Ising model on the body-centred tetragonal lattice, with J₁, J₂, J₄, W₁, W₂ and h

The infinite body-centred tetragonal lattice consists of the integer points (x, y, z) with all three coordinates even or all odd, with metric R² = x² + y² + 3z². Each site has a spin σ = ±1, and H = Σ J σᵢσⱼ + Σ W σᵢσⱼσₖ − Σ h σᵢ, counting each pair once, with couplings labelled by symmetry class. W₁ acts on every image of the triangle (0,0,0), (2,0,0), (1,1,1) (8 per site). W₂ acts on every image of the right triangle (0,0,0), (2,0,0), (0,2,0) (4 per site).

class | R² | example | pairs per site
1 | 4 | (0,0,0) to (2,0,0) | 2
2 | 5 | (0,0,0) to (1,1,1) | 4
4 | 12 | (0,0,0) to (0,0,2) | 1

Bound the ground-state energy per site, E₀, for (J₁, J₂, J₄, W₁, W₂, h) = (3, 2, 3, −1, 2, 29), (10, 2, −3, 3, 1, 26) and (5, 2, 2, 2, 2, 95).

With spatial averages M = ⟨σ⟩, C = ⟨σᵢσⱼ⟩ and T = ⟨σᵢσⱼσₖ⟩, the energy per site is E = 2J₁C₁ + 4J₂C₂ + J₄C₄ + 8W₁T₁ + 4W₂T₂ − hM. An inequality that holds in every state of a small cluster can be averaged over all the cluster's symmetry images. That makes it a linear constraint on these moments in any configuration, periodic or not. Below, a, b, c, … are the values on a cluster's sites, in order, and brackets give the classes of their pairs. Each step adds a constraint that the last optimum violates, and minimizes E again. The steps were picked from a wider search, with the final certificate known.

For (3, 2, 3, −1, 2, 29), E = −29M + 6C₁ + 8C₂ + 3C₄ − 8T₁ + 8T₂. Term by term, E ≥ −62 at the moments (M, C₁, C₂, C₄, T₁, T₂) = (1, −1, −1, −1, 1, −1).
On the pair a (0,0,0), b (1,1,1) [in class 2], L₁ = ⟨(1−a)(1−b)⟩ = 1 − 2M + C₂ ≥ 0. It was −2 at the last optimum; now linear programming gives E ≥ −46 at (1, −1, 1, −1, 1, −1).
On (0,0,0), (2,0,0) [in class 1], L₂ = ⟨(1−a)(1−b)⟩ = 1 − 2M + C₁ ≥ 0. It was −2; now E ≥ −34 at (1, 1, 1, −1, 1, −1).
On (0,0,0), (0,0,2) [in class 4], L₃ = ⟨(1−a)(1−b)⟩ = 1 − 2M + C₄ ≥ 0. It was −2; now E ≥ −33 at (0, −1, −1, −1, 1, −1).
On the triangle a (0,0,0), b (1,1,1), c (0,0,2) [ab, bc in class 2; ac in 4], ⟨(a+b+c)²⟩ = 3 + 4C₂ + 2C₄ ≥ 1, as the sum is odd, so L₄ = 1 + 2C₂ + C₄ ≥ 0. It was −2; now E ≥ −94/3 at (1/3, −1/3, −1/3, −1/3, 1, −1).
On (0,0,0), (2,0,0), (1,1,1) [ab in 1; ac, bc in 2; abc in T₁], L₅ = ⟨(1−a)(1−b)(1−c)⟩ = 1 − 3M + C₁ + 2C₂ − T₁ ≥ 0. It was −2; now E ≥ −28 at (1, 1, 1, 1, 1, −1).
On (0,0,0), (2,0,0), (0,2,0), add these lines, whose means follow the arrows:
  −(b + c) → −2M
  −(ab + ac) → −2C₁
  2abc → 2T₂
Over 2³ states the least sum is −2, so L₆ = 1 − M − C₁ + T₂ ≥ 0. It was −2; now E ≥ −70/3 at (1/3, −1/3, 2/3, −1/3, 1, −1).
On the square a (0,0,0), b (2,0,0), c (0,2,0), d (2,2,0), add:
  ab + ac + bd + cd → 4C₁
  2(abc + abd + acd + bcd) → 8T₂
Over 2⁴ states the least sum is −4, so L₇ = 1 + C₁ + 2T₂ ≥ 0. It was −4/3; now E ≥ −41/2 at (1/2, 0, 3/4, 0, 1, −1/2).
On a (0,0,0), b (2,0,0), c (0,2,0), d (2,2,0), e (1,1,1), add:
  4e − 2(a + b + c + d) → −4M
  −(ab + ac + bd + cd) → −4C₁
  −2(ae + be + ce + de) → −8C₂
  −3(abe + ace + bde + cde) → −12T₁
  4(abc + abd + acd + bcd) → 16T₂
Over 2⁵ states the least sum is −12, so L₈ = 3 − M − C₁ − 2C₂ − 3T₁ + 4T₂ ≥ 0. It was −4; now E ≥ −33/2 at (1/2, 0, 1/4, 0, 0, −1/2).
The certificate is E + 33/2 = (21/8)L₂ + 3L₃ + 5L₅ + (7/4)L₆ + (9/8)L₇ + L₈, in which no term is negative. From above, a search of periodic cells suggests σ = −1 only at (0,0,0), with periods (1,1,1), (3,−1,−1), (−1,3,−1) (4-site cell). Per cell 4 of 8, 6 of 16 and 2 of 4 pairs are antiparallel, which matches the optimum, so E₀ = −33/2.
Relative to the ordering energy (a uniformly random configuration’s energy minus this one’s), 33/2, the gap went 276%, 179%, 106%, 100%, 90%, 70%, 41%, 24%, 0, and dropping one constraint reopens it to 21% (L₂), 18% (L₃), 50% (L₅), 4.2% (L₆), 9.1% (L₇) or 24% (L₈). For general couplings the multipliers are (4J₁ − 18J₂ − 6J₄ + 16W₁ − 4W₂ + 3h)/8 on L₂, J₄ on L₃, (3J₂ − 4W₁)/2 on L₅, (2J₂ + 16W₁ + 4W₂ + h − 4J₁ − 2J₄)/4 on L₆, (4J₁ + 6J₂ + 2J₄ + 16W₁ + 12W₂ − h)/8 on L₇ and (−J₂ − 4W₁)/2 on L₈. Varying h alone, the proof holds for 22 ≤ h ≤ 38. Above 38 the structure is beaten by σ = +1 everywhere, with moments (1, 1, 1, 1, 1, 1).

For (10, 2, −3, 3, 1, 26), E = −26M + 20C₁ + 8C₂ − 3C₄ + 24T₁ + 4T₂. With L₁ to L₈, E ≥ −51 at (0, −1, −1/2, 1, −1, 0).
On (0,0,0), (2,0,0), (1,1,1) [ab in 1; ac, bc in 2], (a+b+c)² ≥ 1 gives L₉ = 1 + C₁ + 2C₂ ≥ 0. It was −1; now E ≥ −47 at (0, −1, 0, 1, −1, 0).
On the sites of L₅, L₁₀ = ⟨(1−a)(1−b)(1+c)⟩ = 1 − M + C₁ − 2C₂ + T₁ ≥ 0. It was −1; now E ≥ −139/3 at (1/3, −1/3, −1/3, 1, −1, −1/3).
On the tetrahedron a (0,0,0), b (2,0,0), c (1,−1,1), d (1,1,1) [ab, cd in 1; ac, ad, bc, bd in 2], ⟨(a+b+c+d−1)²⟩ = 5 − 8M + 4C₁ + 8C₂ ≥ 1, so L₁₁ = 1 − 2M + C₁ + 2C₂ ≥ 0. It was −2/3; now E ≥ −40 at (0, −1/2, −1/4, 1, −1, −1/4).
On the tetrahedron a (0,0,0), b (2,0,0), c (1,−1,1), d (1,1,1), add:
  a + b + c + d → 4M
  2(ab + cd) → 4C₁
  2(ac + ad + bc + bd) → 8C₂
  3(abc + abd + acd + bcd) → 12T₁
Over 2⁴ states the least sum is −4, so L₁₂ = 1 + M + C₁ + 2C₂ + 3T₁ ≥ 0. It was −3; now E ≥ −30 at (1/2, 0, 0, 1, −1/2, −1/2).
On the sites of L₈, add:
  −2(a + b + c + d) − 4e → −12M
  −(ab + ac + bd + cd) → −4C₁
  2(ae + be + ce + de) → 8C₂
  3(abe + ace + bde + cde) → 12T₁
  4(abc + abd + acd + bcd) → 16T₂
Over 2⁵ states the least sum is −12, so L₁₃ = 3 − 3M − C₁ + 2C₂ + 3T₁ + 4T₂ ≥ 0. It was −2; now E ≥ −28 at (1/2, 0, 0, 1, −1/2, 0).
The certificate is E + 28 = L₁ + (37/4)L₁₀ + (47/6)L₁₁ + (47/12)L₁₂ + L₁₃ + 3(1 − C₄). Take σ = −1 only where 3x − y ≡ 0 mod 8 (4-site cell). Per cell 4 of 8, 8 of 16 and 0 of 4 pairs are antiparallel, which matches the optimum, so E₀ = −28.
Relative to the ordering energy, 28, the gap went 82%, 68%, 65%, 43%, 7.1%, 0, and dropping one constraint reopens it to 3.6% (L₁), 27% (L₁₀), 39% (L₁₂) or 7.1% (L₁₃). Dropping just L₁₁ costs nothing. The simpler choice of σ = −1 only where x + y + z ≡ 0 mod 3 (3-site cell) has moments (1/3, −1/3, 0, −1/3, −1/3, −1/3), so the certificate's nonzero terms are L₁ = 1/3 and 1 − C₄ = 4/3, and it lies 1/3 + 3·(4/3) = 13/3 above the lower bound.

For (5, 2, 2, 2, 2, 95), E = −95M + 10C₁ + 8C₂ + 2C₄ + 16T₁ + 8T₂. With L₁ to L₁₃, E ≥ −289/5 at (3/5, 1/5, 1/5, 1/5, −1/5, −1/5).
On the octahedron a (1,1,−1), b (0,0,0), c (2,0,0), d (0,2,0), e (2,2,0), f (1,1,1), add:
  −4(b + c + d + e) − 12(a + f) → −40M
  −4(bc + bd + ce + de) → −16C₁
  2(ab + ac + ad + ae + bf + cf + df + ef) → 16C₂
  8af → 8C₄
  3(abc + abd + ace + ade + bcf + bdf + cef + def) → 24T₁
  4(bcd + bce + bde + cde) → 16T₂
Over 2⁶ states the least sum is −24, so L₁₄ = 3 − 5M − 2C₁ + 2C₂ + C₄ + 3T₁ + 2T₂ ≥ 0. It was −4/5; now E ≥ −170/3 at (2/3, 1/3, 1/3, 1/3, 0, 0).
The certificate is E + 170/3 = (86/3)L₁ + (25/4)L₂ + (7/12)L₃ + (31/6)L₆ + (47/4)L₁₀ + (17/12)L₁₄. Take σ = −1 only where 3x + 2y + 3z ≡ 0 mod 12 (6-site cell). Per cell 4 of 12, 8 of 24 and 2 of 6 pairs are antiparallel, which matches the optimum, so E₀ = −170/3.
Relative to the ordering energy, 170/3, the gap went 2.0%, 0, and dropping one constraint reopens it to 25% (L₁), 1.6% (L₃), 2.6% (L₆), 28% (L₁₀) or 2.0% (L₁₄). Dropping just L₂ costs nothing. As C₂ = 1/3 − (1/3)L₁ + (1/2)L₂ − (1/6)L₃ − (1/3)L₆ − (1/2)L₁₀ + (1/6)L₁₄, any configuration within ε of E₀ has 1/3 − (2/7)ε ≤ C₂ ≤ 1/3 + (2/17)ε.

The searches whose results were kept took 2 s.